Barta's bound for the XXZ model on an 18-site fragment of the honeycomb lattice

For 18 spins 1/2, H = Σ (SᵢˣSⱼˣ + SᵢʸSⱼʸ + 0.5 SᵢᶻSⱼᶻ) over 21 bonds: 1–2, 1–4, 2–5, 3–4, 3–7, 4–8, 5–6, 5–9, 6–10, 7–11, 8–9, 8–12, 9–13, 10–14, 11–12, 11–15, 12–16, 13–14, 13–17, 14–18, 16–17. Bound the lowest energy E with total Sᶻ = 0, and the step from E to the lowest energy with Sᶻ = 1.

Bounds are rounded outwards (lower ones down, upper ones up) unless marked “about”, and the stars' minima are rounded down. Errors and the step's range come from the printed bounds.

Rotating the sublattice {1,3,5,8,10,11,13,16,18} by π about z (Marshall) makes every exchange element −1/2, so E ≥ min Hψ/ψ for any ψ > 0 on the 48,620 configurations with 9 spins down. If a counts antiparallel bonds, ψ = 1 has Hψ/ψ = 2.625 − 0.75a. As a is at most 21 and averages 21×2×9×9/(18×17) = 189/17, −13.125 ≤ E ≤ −5.713.

Take ψ = tᵃ with t = 1.29. Exchanging an antiparallel bond's spins adds −½t^(the change in a) to the diagonal energy. The worst configuration at each a:
a | configurations | down spins of the worst | Hψ/ψ
21 | 2 | {2,4,6,7,9,12,14,15,17} | −2.625 − ½(6t⁻² + 8t⁻³ + 7t⁻⁴) ≥ −7.556
19 | 18 | {1,3,5,6,8,11,13,14,16} | −2.125 − ½(2 + 3t⁻¹ + 6t⁻² + 4t⁻³ + 4t⁻⁴) ≥ −7.745
18 | 64 | {1,2,3,6,8,11,13,14,16} | −1.875 − ½(t + 2 + 4t⁻¹ + 5t⁻² + 3t⁻³ + 3t⁻⁴) ≥ −7.814
17 | 292 | {2,4,6,7,8,13,14,15,16} | −1.625 − ½(5 + 8t⁻¹ + 4t⁻²) ≥ −8.428
16 | 728 | {2,4,6,7,8,12,13,14,15} | −1.375 − ½(t² + 2t + 2 + 5t⁻¹ + 5t⁻² + t⁻³) ≥ −8.171
15 | 1940 | {1,3,5,6,11,12,13,14,16} | −1.125 − ½(t⁴ + 6 + 6t⁻¹ + 2t⁻²) ≥ −8.437
14 | 3952 | {1,2,3,6,11,12,13,14,16} | −0.875 − ½(t⁴ + t² + 2t + 3 + 5t⁻¹ + 2t⁻²) ≥ −8.421
13 | 6180 | {1,2,6,7,8,11,12,13,14} | −0.625 − ½(t³ + 2t² + 3t + 4 + 2t⁻¹ + t⁻²) ≥ −8.374
12 | 7872 | {1,2,6,7,11,12,13,14,16} | −0.375 − ½(t⁴ + t³ + 3t² + t + 2 + 3t⁻¹ + t⁻²) ≥ −8.438
11 | 8432 | {1,2,7,8,10…14} | −0.125 − ½(2t³ + 4t² + 2t + 3) ≥ −8.390
10 | 7480 | {1,7…14} | 0.125 − ½(t⁴ + 2t³ + 5t² + 1 + t⁻¹) ≥ −8.455
9 | 5728 | {2,5,7,8,9,11,12,13,14} | 0.375 − ½(t⁴ + 3t³ + 3t² + t + 1) ≥ −7.871
8 | 3536 | {3,4,5,6,8,9,13,15,17} | 0.625 − ½(2t⁴ + 2t³ + 4t²) ≥ −7.620
7 | 1620 | {1,2,5,7,9,11,13,15,17} | 0.875 − ½(3t⁴ + 2t³ + 2t²) ≥ −7.090
6 | 584 | {2,5,6,8…12,15} | 1.125 − ½(2t⁴ + 3t³ + t²) ≥ −5.697
5 | 162 | {1,3,4,8,9,12,13,16,17} | 1.375 − ½(3t⁴ + 2t²) ≥ −4.443
4 | 24 | {1…7,11,15} | 1.625 − ½(3t⁴ + t²) ≥ −3.361
3 | 6 | {1,2,3,4,7,8,11,12,15} | 1.875 − ½(t⁴ + 2t³) ≥ −1.657
So E ≥ −8.455. Raising t worsens the row a = 10, and lowering it a = 17. Numerically, those values of a hold 1.2% and 13% of the true state's weight.

For comparison, a star of d bonds with Sᶻ = m has its lowest level at −Δ/4 − ½√((d+1)²/4 + (Δ² − 1)m²) if |m| ≤ (d − 1)/2, where Δ = 0.5 is the zz coupling. Its polarized states, at Δd/4, lie higher. H is the sum of the stars of 1, 2 and 3 bonds around {1,3,5,8,10,11,13,16,18}, with the minima −0.125 − 2/4, −0.125 − ½√(1.5² − 0.75×0.5²) and −0.125 − 4/4, so E ≥ −0.625 − 4×0.844 − 4×1.125 = −8.501.

The eigenvector certifies −7.30804 ≤ E ≤ −7.30803. Barta's and Rayleigh's bounds, each optimized, with parameters counted after symmetry and errors relative to that upper end:
  tᵃ (1 parameter, 0.1 s): −8.434 (15%) and −7.012 (4.1%)
  a factor per bond (12 parameters, 0.2 s): −8.088 (11%) and −7.117 (2.6%)
  + pairs at distance 2 (28 parameters, 0.9 s): −7.858 (7.5%) and −7.229 (1.1%)
  + all pairs (72 parameters, 6 s): −7.576 (3.7%) and −7.282 (0.36%)
Rayleigh's best t is about 1.394, and at its unrounded value Barta's bound is about −10.2.

With 8 spins down, such functions give [−7.467, −7.146]. So by them alone the step lies between −7.467 + 7.282 = −0.185 and −7.146 + 7.576 = 0.43, which doesn't even show its sign. That sector's eigenvector certifies [−7.16791, −7.16790], and the two eigenvectors narrow the difference to [0.14012, 0.14014].